Raising a lower bound with many small moment matrices: the π electrons of oxazole with its C2–H7 bond stretched to 1.40 Å

Oxazole (C₃H₃NO, SMILES c1cocn1, with its heavy atoms numbered from the left), with its C2–H7 bond stretched from 1.07 to 1.40 Å. Bond lengths in Å: C1–C2 1.36; C4–N 1.29. We keep 6 electrons in 5 localized RHF/6-31G orbitals, and freeze the other 30. Filled in the mean field: 1 = p(O), 2 = π(C4–N), 3 = π(C1–C2). Empty: 4 = π*(C4–N), 5 = π*(C1–C2).

Let a_p and b_p remove an up and a down electron from orbital p, and E_pq = a_p†a_q + b_p†b_q. Then H = Σ h_pq E_pq + ½ Σ (pq|rs) (E_pq E_rs − δ_qr E_ps) is defined by these rounded integrals, with h_pq = h_qp and (pq|rs) = (qp|rs) = (rs|pq). Any others are set to zero. That can drop small repulsion integrals. With that and the rounding, this H is only a model of the active space. Energies are in millihartree.
h11 = −2393, h22 = −2049, h33 = −1944, h44 = −1744, h55 = −1661, h12 = −67, h13 = −74, h14 = 70, h15 = −69, h23 = −65, h24 = −9, h25 = 11, h34 = 15, h35 = 35, h45 = 67
(11|11) = 676, (11|22) = 280, (11|33) = 286, (11|44) = 353, (11|55) = 319, (22|22) = 484, (22|33) = 274, (22|44) = 468, (22|55) = 288, (33|33) = 438, (33|44) = 272, (33|55) = 442, (44|44) = 491, (44|55) = 287, (55|55) = 467
(12|12) = 12, (13|13) = 11, (14|14) = 56, (15|15) = 37, (23|23) = 18, (24|24) = 134, (25|25) = 27, (34|34) = 23, (35|35) = 125, (45|45) = 28
(11|12) = 10, (11|13) = 13, (11|14) = −117, (11|15) = 98, (11|23) = −20, (11|24) = 48, (11|25) = 2, (11|34) = −7, (11|35) = −46, (11|45) = −57, (22|12) = 2, (22|13) = −17, (22|14) = 48, (22|15) = 6, (22|23) = 9, (22|24) = −48, (22|25) = −56, (22|34) = −42, (22|35) = 27, (22|45) = 38, (33|12) = −12, (33|13) = 12, (33|14) = −4, (33|15) = −37, (33|23) = 14, (33|24) = −14, (33|25) = 39, (33|34) = 43, (44|12) = 14, (44|13) = −16, (44|14) = 33, (44|15) = 23, (44|23) = −6, (44|24) = −5, (44|25) = −52, (44|34) = −48, (44|35) = 13, (44|45) = 19, (55|12) = −16, (55|13) = 12, (55|14) = −14, (55|15) = −31, (55|23) = 15, (55|24) = −26, (55|25) = 39, (55|34) = 42, (55|45) = 2
(12|13) = −3, (12|14) = 6, (12|15) = 4, (12|23) = −10, (12|24) = 34, (12|34) = −8, (12|35) = −2, (12|45) = −8, (13|14) = −7, (13|15) = −3, (13|23) = −6, (13|25) = 6, (13|34) = 7, (13|35) = −31, (13|45) = −9, (14|15) = −31, (14|24) = −3, (14|25) = −13, (14|34) = −12, (14|35) = 11, (14|45) = 20, (15|23) = −4, (15|24) = 8, (15|25) = −11, (15|34) = −12, (15|35) = −2, (15|45) = −11, (23|24) = −33, (23|25) = 2, (23|34) = 6, (23|35) = 33, (23|45) = 17, (24|25) = 18, (24|34) = −11, (24|35) = −10, (24|45) = −42, (25|34) = 20, (25|45) = −11, (34|35) = −5, (34|45) = −2, (35|45) = 37

E₀ is the lowest energy of this finite-basis H for 6 electrons with total spin 0. ⟨H⟩ is linear in the moments γ_pq = ⟨E_pq⟩ and Γ(pq|rs) = ⟨E_pq E_rs⟩ − δ_qr γ_ps, the spin-free one- and two-electron reduced density matrices (RDMs). As H is real, we can take the state to be real, with γ_pq = γ_qp and Γ(pq|rs) = Γ(rs|pq) = Γ(qp|sr). Minimizing ⟨H⟩ over all values of the moments that meet a chosen set of necessary conditions is a semidefinite program, and gives a lower bound (the variational 2-RDM method, or bootstrap).

Our operators are the excitations E_pq, the triplet excitations M_pq = √6 b_p†a_q, the singlet pairs S_pq = b_q a_p + b_p a_q, the triplet pairs T_pq = √6 a_q a_p, the hole pairs S† and T†, and c_p = √2 a_p and c†. The square roots only clear fractions. Averaging a state over all directions of its spin leaves γ and Γ unchanged, so we always do so, for trial states too. Then γ and Γ determine the averages of our operators' products. Normal ordering gives
⟨S_pq†S_rs⟩ = Γ(pr|qs) + Γ(ps|qr)
⟨T_pq†T_rs⟩ = Γ(pr|qs) − Γ(ps|qr)
For holes, add 2δ_pq w_rs + 2δ_rs w_pq − δ_ps w_rq − δ_rq w_ps to each Γ(pq|rs), where w = δ − γ.

The N-representability conditions that we impose are:
- Sum rules, two for the number of electrons and one for the total spin: Σ γ_pp = 6, Σ_r Γ(pq|rr) = 5γ_pq and Σ_r Γ(pr|rq) = −γ_pq.
- Box bounds: 0 ≤ γ_pp ≤ 2, 0 ≤ Γ(pp|qq) ≤ 4, and any other γ is within ±1 and Γ within ±2.
- ⟨A†A⟩ ≥ 0 for each single operator A above.
- The square O†O has ⟨O†O⟩ ≥ 0 for every real combination O of the operators in a chosen basis, so that their moment matrix ⟨A†B⟩ is positive semidefinite. It has a block for each type of operator, and the constant 1 counts as type E. Complete blocks give the P (S, T), Q (S†, T†) and G (E, M) conditions.

This H is small enough to diagonalize, so we do that first. To make a trial state, we take the main kets of the exact lowest state, and optimize and round their amplitudes. This trial state, which we don't normalize, gives an upper bound. In its kets, pq creates the singlet pair a_p†b_q† + a_q†b_p†, and pp creates a_p†b_p†.
ψ = 200|11 22 33⟩ − 35|11 22 55⟩ − 34|11 33 44⟩ − 9|11 25 34⟩ − 8|22 33 44⟩ − 7|11 23 44⟩ + 6|11 44 55⟩ + 5|11 22 45⟩ + 5|22 33 45⟩ − 5|22 33 55⟩ − 4|11 22 44⟩ + 3|11 24 33⟩ − 3|11 33 45⟩ − 3|11 33 55⟩ + 3|14 25 33⟩ − 2|11 23 55⟩ − 2|11 24 35⟩ − 2|11 25 33⟩ − 2|12 33 55⟩ − 2|13 22 44⟩ − 2|13 22 55⟩ − 2|14 22 35⟩ + 2|15 22 34⟩ + |11 25 44⟩ − |12 33 44⟩ + |22 44 55⟩
Its energy is U ≈ −7954.665, and its correlation energy, counted from its first ket, is 59. The orbitals hold 1.99, 1.93, 1.93, 0.08 and 0.07 electrons. By the gap we mean U minus the lower bound, and by a gain or loss a rise or fall of the lower bound. We also solve with complete blocks beforehand, and use that bound and E₀ to judge our progress and decide when to stop.

We start with these operators in the basis:
Complete blocks: E, M, S†
The bound is then −7961.23.

Small matrices are cheaper than large ones, so instead of enlarging that basis we now choose small sets of operators of one type, and require each set's own moment matrix to be positive semidefinite. Sets may overlap. A step can start a new set, extend one, or merge two, and its cost is the number of new entries below the diagonal. At each step we look for moves that would rule out the current minimizer, and shortlist them by cheap estimates that use ψ. We try each candidate by solving again, and keep the one that gains most for its cost. Those that we show or work through are picked afterwards: the best of each sort of move, and a random sample of the others. Choices are made before rounding, and ties or very near ties are broken arbitrarily. Gains, losses and computed bounds follow from the rounded gaps, so a very small gain or loss shows as zero. Moments, matrix entries, weights and other diagnostics are each rounded from unrounded values, so they can disagree in the last digits, or show as zero when small. Numbers are computed in floating point unless they are called proved. Proved bounds are rounded outwards, and the windows between them come from the printed numbers, as do percentages. By the minimizer we mean the optimal moments, taken near their analytic centre if they aren't unique.

The dual solution is a certificate: it writes ⟨H⟩ as the bound plus nonnegative terms, such as weighted squares. A term's slack is its value in ψ, so the slacks add up to the gap and show where the bound, or ψ, falls short. In a tight certificate, an operator's square can therefore have a large weight only if the operator nearly annihilates ψ. A certificate's split into squares isn't unique, so squares that we quote in different places can come from different splits.

Step 1. The gap is 6.56. We try 7 candidates, and show 5.
Terms with most slack, taking at most one from each block: the square of E24 − 0.91 E35 − 0.84 E55 + 2.9 + … with weight 68 has 1.7; the square of S11† + 0.81 S22† + 0.79 S33† − 0.4 S15† + … with weight 35 has 0.8.
The off-diagonal moments that lower the minimizer's energy most, relative to ψ, are Γ(24|24) = −0.349 (−0.325 in ψ; coefficient 134 in ⟨H⟩, counting every term with this moment), Γ(35|35) = −0.359 (−0.334 in ψ; coefficient 125 in ⟨H⟩), Γ(11|14) = 0.012 (0.000 in ψ; coefficient −234 in ⟨H⟩) and Γ(25|25) = −0.08 (−0.03 in ψ; coefficient 27 in ⟨H⟩).
The minimizer has γ44 = 0.085 (0.075 in ψ) and γ55 = 0.082 (0.072 in ψ). For A = T14† and B = T15†,
⟨A†A⟩ = 6 − 3γ11 − 3γ44 + Γ(11|44) − Γ(14|41) = 0.006
⟨A†B⟩ = −3γ45 + Γ(11|45) − Γ(14|51) = 0.0165, ⟨B†B⟩ = 6 − 3γ11 − 3γ55 + Γ(11|55) − Γ(15|51) = 0.015
So O = A − 0.8B has ⟨O†O⟩ = −0.011, against 0.0050 in ψ.
candidate | a violated O | ⟨O†O⟩ | in ψ | cost | gain
start {T13†, T24†} | T24† − 0.8 T13† | −0.00088 | 0.016 | 1 | 0.00
start {T14†, T15†} | T14† − 0.8 T15† | −0.011 | 0.0050 | 1 | 0.07
start {T15†, T24†} | T24† − 0.8 T15† | −0.0094 | 0.016 | 1 | 0.03
start {T24†, T25†, T35†} | T24† + 0.9 T35† + 0.2 T25† | −0.040 | 0.014 | 3 | 0.33
start {T24†, T35†} | T24† + 0.8 T35† | −0.027 | 0.019 | 1 | 0.19
We start {T24†, T35†}.

Step 2. The gap is 6.37. We try 16 candidates, and show 7.
The minimizer has Γ(45|45) = −0.005 (0.015 in ψ; coefficient 28 in ⟨H⟩), Γ(35|35) = −0.358 (−0.334 in ψ; coefficient 125 in ⟨H⟩), Γ(34|34) = −0.080 (−0.04 in ψ; coefficient 23 in ⟨H⟩), Γ(33|33) = 1.92, Γ(44|44) = 0.069 and Γ(55|55) = 0.0677. For O = S55 + 0.3 S44 + 0.2 S33,
⟨O†O⟩ = 2Γ(55|55) + 0.18Γ(44|44) + 0.08Γ(33|33) + 1.2Γ(45|45) + 0.8Γ(35|35) + 0.24Γ(34|34) = 0.1354 + 0.0124 + 0.1536 − 0.0060 − 0.2864 − 0.0192 = −0.0102, against 0.029 in ψ.
candidate | a violated O | ⟨O†O⟩ | in ψ | cost | gain
add T12† to {T24†, T35†} | T24† + 0.8 T35† + 0.5 T12† | −0.0049 | 0.018 | 2 | 0.02
add T25† to {T24†, T35†} | T24† + T35† + 0.3 T25† | −0.014 | 0.016 | 2 | 0.14
add T45† to {T24†, T35†} | T24† + 0.7 T35† + 0.007 T45† | −0.00025 | 0.016 | 2 | 0.00
start {S33, S44, S55} | S55 + 0.3 S44 + 0.2 S33 | −0.010 | 0.029 | 3 | 0.02
start {T13†, T15†, T24†} | T24† − 0.7 T15† − 0.5 T13† | −0.016 | 0.014 | 3 | 0.05
start {T13†, T24†} | T24† − 0.9 T13† | −0.0019 | 0.017 | 1 | 0.00
start {T14†, T15†} | T14† − 0.7 T15† | −0.012 | 0.0044 | 1 | 0.13
We start {T14†, T15†}.

Step 3. The gap is 6.24. We try 18 candidates, and show 7.
Slack in each block or other part of the certificate, leaving out any that rounds to zero: E 3.2, M 1.3, S† 1.4, T† 0.3.
The minimizer has γ44 = 0.085 (0.075 in ψ) and γ55 = 0.082 (0.072 in ψ). For A = T15†, B = T24† and C = T14†,
⟨A†A⟩ = 6 − 3γ11 − 3γ55 + Γ(11|55) − Γ(15|51) = 0.017
⟨A†B⟩ = Γ(12|54) − Γ(14|52) = 0.015, ⟨B†B⟩ = 6 − 3γ22 − 3γ44 + Γ(22|44) − Γ(24|42) = 0.009
⟨A†C⟩ = −3γ45 + Γ(11|45) − Γ(14|51) = 0.012, ⟨B†C⟩ = −3γ12 + Γ(12|44) − Γ(14|42) = −0.002, ⟨C†C⟩ = 6 − 3γ11 − 3γ44 + Γ(11|44) − Γ(14|41) = 0.009
So O = A − B − 0.8C has ⟨O†O⟩ = −0.021, against 0.0073 in ψ.
candidate | a violated O | ⟨O†O⟩ | in ψ | cost | gain
merge {T24†, T35†} and {T14†, T15†} | T15† − T24† − 0.8 T14† | −0.021 | 0.0073 | 4 | 0.25
add T12† to {T24†, T35†} | T24† + 0.9 T35† + 0.7 T12† | −0.0081 | 0.021 | 2 | 0.03
add T23† to {T24†, T35†} | T24† + 0.7 T35† + 0.2 T23† | −0.0020 | 0.017 | 2 | 0.02
add T45† to {T24†, T35†} | T24† + 0.7 T35† + 0.006 T45† | −0.00021 | 0.016 | 2 | 0.00
add T24† to {T14†, T15†} | T15† − T24† − 0.8 T14† | −0.021 | 0.0073 | 2 | 0.15
start {S33, S44, S55} | S55 + 0.3 S44 + 0.2 S33 | −0.013 | 0.029 | 3 | 0.02
start {T15†, T24†} | T24† − 0.8 T15† | −0.0037 | 0.016 | 1 | 0.00
We add T24† to {T14†, T15†}.

Step 4. The gap is 6.09. We try 17 candidates, and show 6.
The minimizer has Γ(45|45) = −0.011 (0.015 in ψ; coefficient 28 in ⟨H⟩), Γ(35|35) = −0.358 (−0.334 in ψ; coefficient 125 in ⟨H⟩), Γ(34|34) = −0.077 (−0.04 in ψ; coefficient 23 in ⟨H⟩), Γ(33|33) = 1.92, Γ(44|44) = 0.07 and Γ(55|55) = 0.0683. For O = S55 + 0.3 S44 + 0.2 S33,
⟨O†O⟩ = 2Γ(55|55) + 0.18Γ(44|44) + 0.08Γ(33|33) + 1.2Γ(45|45) + 0.8Γ(35|35) + 0.24Γ(34|34) = 0.1366 + 0.0126 + 0.1536 − 0.0132 − 0.2864 − 0.0185 = −0.0153, against 0.029 in ψ.
candidate | a violated O | ⟨O†O⟩ | in ψ | cost | gain
merge {T24†, T35†} and {T14†, T15†, T24†} | T14† − 0.7 T35† − 0.6 T15† | −0.012 | 0.0081 | 2 | 0.10
add T23† to {T24†, T35†} | T24† + 0.7 T35† + 0.2 T23† | −0.0013 | 0.017 | 2 | 0.02
add T25† to {T24†, T35†} | T24† + 0.9 T35† + 0.3 T25† | −0.011 | 0.015 | 2 | 0.13
add T45† to {T24†, T35†} | T24† + 0.7 T35† + 0.007 T45† | −0.00023 | 0.016 | 2 | 0.00
add T23† to {T14†, T15†, T24†} | T14† − 0.83 T15† + 0.5 T24† − 0.05 T23† | −0.000070 | 0.0019 | 3 | 0.00
start {S33, S44, S55} | S55 + 0.3 S44 + 0.2 S33 | −0.015 | 0.029 | 3 | 0.04
We add T25† to {T24†, T35†}.

Step 5. The gap is 5.96. We try 17 candidates, and show 5.
The minimizer has γ44 = 0.085 (0.075 in ψ) and γ55 = 0.082 (0.072 in ψ). For A = T14†, B = T35† and C = T25†,
⟨A†A⟩ = 6 − 3γ11 − 3γ44 + Γ(11|44) − Γ(14|41) = 0.0090
⟨A†B⟩ = Γ(13|45) − Γ(15|43) = 0.0125, ⟨B†B⟩ = 6 − 3γ33 − 3γ55 + Γ(33|55) − Γ(35|53) = 0.0188
⟨A†C⟩ = Γ(12|45) − Γ(15|42) = −0.0061, ⟨B†C⟩ = −3γ23 + Γ(23|55) − Γ(25|53) = −0.0347, ⟨C†C⟩ = 6 − 3γ22 − 3γ55 + Γ(22|55) − Γ(25|52) = 0.156
So O = A − 0.9B − 0.2C has ⟨O†O⟩ = −0.0021, against 0.020 in ψ.
candidate | a violated O | ⟨O†O⟩ | in ψ | cost | gain
merge {T14†, T15†, T24†} and {T24†, T25†, T35†} | T14† − 0.9 T35† − 0.7 T15† − 0.2 T25† | −0.022 | 0.0067 | 4 | 0.13
add T13† to {T14†, T15†, T24†} | T13† − 0.9 T24† | −0.0053 | 0.014 | 3 | 0.03
add T35† to {T14†, T15†, T24†} | T14† − 0.7 T15† − 0.7 T35† | −0.014 | 0.0076 | 3 | 0.12
add T23† to {T24†, T25†, T35†} | T24† + 0.9 T35† + 0.24 T25† + 0.2 T23† | −0.0017 | 0.014 | 3 | 0.02
start {T14†, T15†, T35†} | T14† − 0.7 T15† − 0.7 T35† | −0.014 | 0.0076 | 3 | 0.09
We add T35† to {T14†, T15†, T24†}.

Step 6. The gap is 5.84. We try 18 candidates, and show 6.
The minimizer has Γ(11|33) = 3.816 (3.840 in ψ) and γ44 = 0.085 (0.075 in ψ). For A = T13†, B = T24† and C = T12†,
⟨A†A⟩ = 6 − 3γ11 − 3γ33 + Γ(11|33) − Γ(13|31) = 0.005
⟨A†B⟩ = Γ(12|34) − Γ(14|32) = 0.0103, ⟨B†B⟩ = 6 − 3γ22 − 3γ44 + Γ(22|44) − Γ(24|42) = 0.009
⟨A†C⟩ = −3γ23 + Γ(11|23) − Γ(12|31) = 0.004, ⟨B†C⟩ = 3γ14 + Γ(12|24) − Γ(14|22) = −0.002, ⟨C†C⟩ = 6 − 3γ11 − 3γ22 + Γ(11|22) − Γ(12|21) = 0.011
So O = A − 0.8B − 0.4C has ⟨O†O⟩ = −0.0084, against 0.012 in ψ.
candidate | a violated O | ⟨O†O⟩ | in ψ | cost | gain
merge {T24†, T25†, T35†} and {T14†, T15†, T24†, T35†} | T14† − 0.8 T15† − 0.7 T35† − 0.16 T25† | −0.0016 | 0.0032 | 2 | 0.01
add T13† to {T24†, T25†, T35†} | T13† − T24† − 0.4 T35† | −0.012 | 0.014 | 3 | 0.08
add T12† to {T14†, T15†, T24†, T35†} | T14† − 0.8 T15† − 0.7 T35† − 0.5 T12† | −0.0015 | 0.0076 | 4 | 0.00
add T25† to {T14†, T15†, T24†, T35†} | T14† − 0.8 T15† − 0.7 T35† − 0.16 T25† | −0.0016 | 0.0032 | 4 | 0.01
start {S33, S44, S55} | S55 + 0.4 S44 + 0.2 S33 | −0.024 | 0.041 | 3 | 0.06
start {T12†, T13†, T24†} | T13† − 0.8 T24† − 0.4 T12† | −0.0084 | 0.012 | 3 | 0.02
We add T13† to {T24†, T25†, T35†}.

Step 7. The gap is 5.76. We try 17 candidates, and show 5.
The minimizer has Γ(14|22) = 0.024 (0.000 in ψ; coefficient 96 in ⟨H⟩) and γ44 = 0.084 (0.075 in ψ). For A = T24†, B = T12† and C = T35†,
⟨A†A⟩ = 6 − 3γ22 − 3γ44 + Γ(22|44) − Γ(24|42) = 0.0089
⟨A†B⟩ = 3γ14 + Γ(12|24) − Γ(14|22) = −0.0030, ⟨B†B⟩ = 6 − 3γ11 − 3γ22 + Γ(11|22) − Γ(12|21) = 0.0101
⟨A†C⟩ = Γ(23|45) − Γ(25|43) = −0.0081, ⟨B†C⟩ = Γ(13|25) − Γ(15|23) = −0.0086, ⟨C†C⟩ = 6 − 3γ33 − 3γ55 + Γ(33|55) − Γ(35|53) = 0.0190
So O = A + 0.9B + 0.8C has ⟨O†O⟩ = −0.0015, against 0.018 in ψ.
candidate | a violated O | ⟨O†O⟩ | in ψ | cost | gain
merge {T14†, T15†, T24†, T35†} and {T13†, T24†, T25†, T35†} | T14† − 0.9 T15† − 0.9 T35† + 0.4 T13† − 0.2 T25† | −0.0027 | 0.0057 | 4 | 0.01
add T12† to {T13†, T24†, T25†, T35†} | T35† + 0.9 T24† + 0.8 T12† + 0.2 T25† | −0.010 | 0.013 | 4 | 0.05
add T14† to {T13†, T24†, T25†, T35†} | (no short one found with round coefficients and a sizeable violation) | – | – | 4 | 0.00
start {S22, S44, S55} | S44 + 0.4 S55 + 0.2 S22 | −0.0088 | 0.056 | 3 | 0.00
start {S33, S44, S55} | S55 + 0.4 S44 + 0.2 S33 | −0.022 | 0.041 | 3 | 0.05
We start {S33, S44, S55}.

Step 8. The gap is 5.71. We try 18 candidates, and show 6.
candidate | a violated O | ⟨O†O⟩ | in ψ | cost | gain
merge {T14†, T15†, T24†, T35†} and {T13†, T24†, T25†, T35†} | T14† − 0.9 T15† − 0.9 T35† + 0.5 T13† − 0.2 T25† | −0.0035 | 0.0058 | 4 | 0.02
add S22 to {S33, S44, S55} | S55 + 0.9 S44 + 0.2 S22 + 0.2 S33 | −0.082 | 0.037 | 3 | 0.31
add S23 to {S33, S44, S55} | S55 + 0.2 S33 + 0.2 S44 − 0.03 S23 | −0.0016 | 0.017 | 3 | 0.02
add T13† to {T14†, T15†, T24†, T35†} | T14† − 0.9 T15† + 0.5 T24† − 0.4 T35† + 0.3 T13† | −0.00053 | 0.0038 | 4 | 0.01
add T12† to {T13†, T24†, T25†, T35†} | T24† + T35† + 0.8 T12† + 0.2 T25† | −0.011 | 0.014 | 4 | 0.06
start {T12†, T13†, T23†} | T13† − 0.7 T12† + 0.5 T23† | −0.011 | 0.0024 | 3 | 0.04
We add S22 to {S33, S44, S55}.

Step 9. The gap is 5.40. We try 18 candidates, and show 6.
The minimizer has Γ(11|33) = 3.815 (3.840 in ψ) and Γ(13|31) = −1.906 (−1.920 in ψ; coefficient 11 in ⟨H⟩). For A = T13† and B = T23†,
⟨A†A⟩ = 6 − 3γ11 − 3γ33 + Γ(11|33) − Γ(13|31) = 0.0043
⟨A†B⟩ = −3γ12 + Γ(12|33) − Γ(13|32) = −0.0170, ⟨B†B⟩ = 6 − 3γ22 − 3γ33 + Γ(22|33) − Γ(23|32) = 0.045
So O = A + 0.4B has ⟨O†O⟩ = −0.0021, against 0.0012 in ψ.
candidate | a violated O | ⟨O†O⟩ | in ψ | cost | gain
merge {T14†, T15†, T24†, T35†} and {T13†, T24†, T25†, T35†} | T14† − 0.9 T15† − 0.9 T35† + 0.6 T13† − 0.2 T25† | −0.0043 | 0.0060 | 4 | 0.02
add S11 to {S22, S33, S44, S55} | S55 + 0.8 S44 + 0.2 S33 + 0.18 S22 + 0.07 S11 | −0.016 | 0.023 | 4 | 0.12
add S13 to {S22, S33, S44, S55} | S55 + 0.6 S44 + 0.2 S33 + 0.14 S22 − 0.06 S13 | −0.0070 | 0.023 | 4 | 0.06
add T14† to {T13†, T24†, T25†, T35†} | T24† + 0.8 T35† − 0.3 T14† + 0.2 T25† | −0.0011 | 0.014 | 4 | 0.01
start {T12†, T13†, T23†} | T13† − 0.6 T12† + 0.5 T23† | −0.0090 | 0.0022 | 3 | 0.03
start {T13†, T23†} | T13† + 0.4 T23† | −0.0021 | 0.0012 | 1 | 0.00
We add S11 to {S22, S33, S44, S55}.

We stop here, because the gap meets our target of 5.31. We did try 18 more candidates, which would have gained up to 0.09, but we leave them out. We end with 3 sets and 22 entries, for which the bound is −7959.95 and the gap is 5.28:
set | loss if removed
S11, S22, S33, S44, S55 | 0.48
T14†, T15†, T24†, T35† | 0.58
T13†, T24†, T25†, T35† | 0.17
Merging all the sets of each type would take 25 entries and leave a gap of 5.25.

Completing every block, which gives all of P, Q and G, would leave a gap of 4.49. Adding the T1 and T2 conditions as well, ⟨O†O + OO†⟩ ≥ 0 for every cubic O, would leave 0.631.

The sum-of-squares certificate for the conditions that we chose, rounded to rational numbers and verified in exact arithmetic, proves E₀ ≥ −7959.95. These are some of its main squares:
weight | operator | slack
162 | S11† − 0.25 S14† + 0.19 S15† − 0.07 S45† + … | 0.2
123 | E35 + 0.46 E22 + 0.35 E44 − 1.2 + … | 0.8
106 | E24 − 0.37 E55 − 0.33 E33 + 1.05 + … | 0.5
58 | M24 − 0.19 M15 − 0.18 M42 + 0.13 M45 + … | 0.5
43 | E33 + 0.98 E55 − 0.94 E44 − 0.92 E22 + … | 0.8
34 | M35 − 0.35 M14 + 0.23 M22 + 0.22 M15 + … | 0.3
To see why S11† and S45† go together, note that S11†|22 33 45⟩ = 2 S45†|11 22 33⟩. These kets have amplitudes 5 and 200 in ψ, so they cancel in S11† − 0.05 S45†. Its square averages to 0.0084 in ψ, against 0.013 for S11† alone.
The sum E22 + E44 counts the electrons in π(C4–N) and π*(C4–N) together, and that number fluctuates much less than its parts: its variance is 0.016 in ψ, against 0.12 for E22 alone.
The sum E33 + E55 counts the electrons in π(C1–C2) and π*(C1–C2) together, and that number fluctuates much less than its parts: its variance is 0.012 in ψ, against 0.13 for E55 alone.

With the trial state, we have proved −7959.95 ≤ E₀ ≤ −7954.66, a window of 5.29, or 9.0% of ψ's correlation energy. Our earlier diagonalization gave E₀ ≈ −7955.29, so the lower bound is off by 4.66 and the upper by 0.63.